Positive operators on two qubits: is AB + BA ≥ 0?

X, Y, Z are Pauli matrices, and a string is a product of them. Show that A and B are nonnegative, and decide whether AB + BA ≥ 0, as it would be for numbers.
  (a) A = 5 + X₁ − 2X₂ − 3Z₂; B = 7 + 3Z₁Z₂ − 4Y₁Y₂
  (b) A = 5 − X₁ − X₂ − 2Z₂; B = 2 + Z₁Z₂ − Y₁Y₂
  (c) A = 7 − X₁ + 4X₂ − 4Z₂; B = 3 − 2Z₁Z₂ + Y₁Y₂
  (d) A = 4 − X₁ − 2X₂ + Z₂; B = 6 − 2Z₁Z₂ + 4Y₁Y₂

Bounds are rounded outwards (lower ones down, upper ones up).

(a) A sum Σ aP of mutually anticommuting strings squares to Σ a², so it is at least −√(Σ a²). Splitting the terms into such groups,
  −2X₂ − 3Z₂ ≥ −√(4 + 9) = −√13
  X₁ ≥ −1
and A ≥ 4 − √13 ≥ 0.39. Likewise
  3Z₁Z₂ − 4Y₁Y₂ ≥ −7 (term by term)
and B ≥ 0. If A and B commuted, that would settle it. But AB − BA = 10iY₁Z₂ + 4iZ₁Y₂ − 24iY₁X₂.

Anticommuting pairs drop out of the symmetric product: AB + BA = 70 + 14X₁ − 28X₂ − 18Z₁ − 42Z₂ + 30Z₁Z₂ − 40Y₁Y₂. The question is whether M = AB + BA = 70 + 2H is nonnegative, where H = 7X₁ − 14X₂ − 9Z₁ − 21Z₂ + 15Z₁Z₂ − 20Y₁Y₂.

Take the state (unnormalized, with Z = 1 on ↑):
  |↑↑⟩ − 2|↑↓⟩ − 5|↓↑⟩ − |↓↓⟩ on sites 1 and 2, with ⟨X₁⟩ = −6/31, ⟨Z₁⟩ = −21/31, ⟨X₂⟩ = 6/31, ⟨Z₂⟩ = 21/31, ⟨Y₁Y₂⟩ = 22/31, ⟨Z₁Z₂⟩ = −27/31
This gives ⟨H⟩ = 7·(−6/31) − 14·(6/31) − 9·(−21/31) − 21·(21/31) + 15·(−27/31) − 20·(22/31) = −1223/31 ≤ −39.4516. Then ⟨M⟩ = 70 + 2·(−1223/31) = −276/31 ≤ −8.9032, so the inequality is false. M's least eigenvalue (uncertified) is about −9.068.

(b) Grouping the terms,
  −X₂ − 2Z₂ ≥ −√(1 + 4) = −√5
  −X₁ ≥ −1
and A ≥ 4 − √5 ≥ 1.76. Likewise
  Z₁Z₂ − Y₁Y₂ ≥ −2 (term by term)
and B ≥ 0. But AB − BA = 4iY₁Z₂ + 4iZ₁Y₂ − 4iY₁X₂.

Now AB + BA = 20 − 4X₁ − 4X₂ − 4Z₁ − 8Z₂ + 10Z₁Z₂ − 10Y₁Y₂. The question is whether M = AB + BA = 20 + 2H is nonnegative, where H = −2X₁ − 2X₂ − 2Z₁ − 4Z₂ + 5Z₁Z₂ − 5Y₁Y₂.

Take the state:
  2|↑↑⟩ + 5|↑↓⟩ + 7|↓↑⟩ + |↓↓⟩ on sites 1 and 2, with ⟨X₁⟩ = 38/79, ⟨Z₁⟩ = −21/79, ⟨X₂⟩ = 34/79, ⟨Z₂⟩ = 27/79, ⟨Y₁Y₂⟩ = 66/79, ⟨Z₁Z₂⟩ = −69/79
This gives ⟨H⟩ = −2·(38/79) − 2·(34/79) − 2·(−21/79) − 4·(27/79) + 5·(−69/79) − 5·(66/79) = −885/79 ≤ −11.2025. Then ⟨M⟩ = 20 + 2·(−885/79) = −190/79 ≤ −2.4050, so the inequality is false. M's least eigenvalue is about −2.485.

(c) Grouping the terms,
  4X₂ − 4Z₂ ≥ −√(16 + 16) = −4√2
  −X₁ ≥ −1
and A ≥ 6 − 4√2 ≥ 0.34. Likewise
  −2Z₁Z₂ + Y₁Y₂ ≥ −3 (term by term)
and B ≥ 0. But AB − BA = 4iY₁Z₂ + 14iZ₁Y₂ + 8iY₁X₂.

Now AB + BA = 42 − 6X₁ + 24X₂ + 16Z₁ − 24Z₂ − 28Z₁Z₂ + 14Y₁Y₂. The question is whether M = AB + BA = 42 + 2H is nonnegative, where H = −3X₁ + 12X₂ + 8Z₁ − 12Z₂ − 14Z₁Z₂ + 7Y₁Y₂.

Take the state:
  7|↑↑⟩ − |↑↓⟩ − 2|↓↑⟩ + 5|↓↓⟩ on sites 1 and 2, with ⟨X₁⟩ = −38/79, ⟨Z₁⟩ = 21/79, ⟨X₂⟩ = −34/79, ⟨Z₂⟩ = 27/79, ⟨Y₁Y₂⟩ = −66/79, ⟨Z₁Z₂⟩ = 69/79
This gives ⟨H⟩ = −3·(−38/79) + 12·(−34/79) + 8·(21/79) − 12·(27/79) − 14·(69/79) + 7·(−66/79) = −1878/79 ≤ −23.7721. Then ⟨M⟩ = 42 + 2·(−1878/79) = −438/79 ≤ −5.5443, so the inequality is false. M's least eigenvalue is about −5.570.

(d) Grouping the terms,
  −2X₂ + Z₂ ≥ −√(4 + 1) = −√5
  −X₁ ≥ −1
and A ≥ 3 − √5 ≥ 0.76. Likewise
  −2Z₁Z₂ + 4Y₁Y₂ ≥ −6 (term by term)
and B ≥ 0. But AB − BA = −20iY₁Z₂ − 16iZ₁Y₂ − 8iY₁X₂.

Now AB + BA = 48 − 12X₁ − 24X₂ − 4Z₁ + 12Z₂ − 16Z₁Z₂ + 32Y₁Y₂. The question is whether M = AB + BA = 48 + 4H is nonnegative, where H = −3X₁ − 6X₂ − Z₁ + 3Z₂ − 4Z₁Z₂ + 8Y₁Y₂.

Take the state:
  4|↑↑⟩ + 2|↑↓⟩ + |↓↑⟩ + 5|↓↓⟩ on sites 1 and 2, with ⟨X₁⟩ = 14/23, ⟨Z₁⟩ = −3/23, ⟨X₂⟩ = 13/23, ⟨Z₂⟩ = −6/23, ⟨Y₁Y₂⟩ = −18/23, ⟨Z₁Z₂⟩ = 18/23
This gives ⟨H⟩ = −3·(14/23) − 6·(13/23) + 3/23 + 3·(−6/23) − 4·(18/23) + 8·(−18/23) = −351/23 ≤ −15.2608. Then ⟨M⟩ = 48 + 4·(−351/23) = −300/23 ≤ −13.0434, so the inequality is false. M's least eigenvalue is about −13.106.